Consistent marginals for a spin-(½, 1, 1) Heisenberg strip with three sites, two triangles and two squares per cell

Each cell n ∈ ℤ has spins aₙ, bₙ and cₙ of lengths ½, 1 and 1 (ħ = 1), and

H = Σₙ [aₙ·bₙ + aₙ·cₙ + cₙ·aₙ₊₁ + aₙ·bₙ₊₁ + bₙ·aₙ₊₁ + bₙ·bₙ₊₁].

Bound the ground-state energy per cell, e, by requiring a cluster's density matrix to look translation invariant.

Gaps and percentages come from the printed, rounded numbers, unless stated otherwise.

On the consecutive sites a₁, b₁, c₁, a₂, b₂, c₂ (written a₁…c₂), sharing each term equally among its copies gives

K = (1/2) (a₁·b₁ + a₂·b₂ + a₁·c₁ + a₂·c₂) + c₁·a₂ + a₁·b₂ + b₁·a₂ + b₁·b₂,

whose translates add up to H. The lowest sectors of K begin at −3.274 for total spin 0 (9 multiplets), −3.698 for 1 (21) and −3.7106 for 2 (21). So e ≥ −3.7106 (bounds are verified and rounded outwards). Averaged over translations, the true state has the same reduced density matrix (marginal) on a₁b₁c₁ and a₂b₂c₂, and minimizing ⟨K⟩ under that condition raises the bound to −3.6259. To see what matters, each row below requires one more operator to have the same mean on all its copies in the cluster. Each was picked for its gain and simplicity, from up to 13 tried at that step.

operator | copies' means in the previous optimal density matrix | e ≥ | part of the full gain so far | lost if only this row is dropped (from unrounded values)
aₙ·bₙ | 0.21, 0.02 | −3.6967 | 16% | 63%
{aₙ·cₙ, cₙ·bₙ} (anticommutator) | −0.16, 0.20 | −3.6797 | 36% | under 0.1%
bₙ·cₙ | 0.53, 0.05 | −3.6758 | 41% | 36%
aₙ·cₙ | −0.96, −0.53 | −3.6434 | 79% | 34%
{aₙ·bₙ, bₙ·cₙ} (anticommutator) | −0.42, −0.63 | −3.6282 | 97% | 18%
(bₙ·cₙ)² | 1.204, 1.162 | −3.6259 | 100% | 3%

The multipliers of these conditions add terms that cancel between translates. Rounded, they give the certificate

K′ = 0.85 a₁·b₁ + 0.15 a₂·b₂ + a₂·c₂ + c₁·a₂ + a₁·b₂ + b₁·a₂ + b₁·b₂ + 0.2 b₁·c₁ − 0.2 b₂·c₂ + 0.2 {a₁·b₁, b₁·c₁} − 0.2 {a₂·b₂, b₂·c₂} + 0.1 (b₁·c₁)² − 0.1 (b₂·c₂)².

The multiplier of {aₙ·cₙ, cₙ·bₙ} rounds to zero. The lowest sectors of K′ begin at −3.095 for total spin 0, −3.622 for 1 and −3.62874 for 2. So e ≥ −3.6288. The last row's −3.6259 uses the multipliers before rounding, in a separate certificate.

Matrix-product states of bond dimension χ give e ≤ −2.694 (χ = 2), −3.008 (χ = 4), −3.052 (χ = 8), −3.069 (χ = 16) and −3.072 (χ = 32). The best product state found has −2.350, so the correlation energy is about 0.722. The table's three lower bounds impose no condition, equal means for the terms of H, and equal marginals. The gap from the third to −3.072 is given relative to the correlation energy.

best cluster tried of each length | states | no condition | terms of H | marginals | gap | time
a₁…b₂ | 108 | −4.056 | −4.056 | −4.056 | 136% | 0.3 s
a₁…c₂ | 324 | −3.7106 | −3.695 | −3.6259 | 77% | 0.1 s
b₁…b₃ | 972 | −3.698 | −3.350 | −3.260 | 26% | 0.3 s
b₁…c₃ | 2916 | −3.646 | −3.349 | −3.226 | 21% | 0.9 s
a₁…c₃ | 5832 | −3.442 | −3.288 | −3.197 | 17% | 4 s

Hence −3.197 ≤ e ≤ −3.072. The lower bound comes from the marginals on a₁…c₃, by a separate certificate that is not printed. On a₁…c₃, operators outside H close 42% of the gap left at −3.288.

uncertified mean (a selection) | optimum on 6 spins | on 9 | trial state
aₙ·bₙ | 0.036 | 0.009 | −0.015
aₙ·cₙ | −0.581 | −0.662 | −0.658
cₙ·aₙ₊₁ | −0.719 | −0.648 | −0.658
aₙ·bₙ₊₁ | −0.604 | −0.309 | −0.287
bₙ·aₙ₊₁ | −0.393 | −0.309 | −0.287
bₙ·bₙ₊₁ | −1.365 | −1.276 | −1.168
{aₙ·cₙ, cₙ·bₙ} | −0.124 | −0.173 | −0.205
bₙ·cₙ | 0.235 | 0.226 | 0.248

The optimum has entropy 3.00 bits on a₁…c₂ but 3.64 on a₁b₁c₁, a drop that no translation-invariant state can have. On a₁…c₃ the drop is 0.43 bits.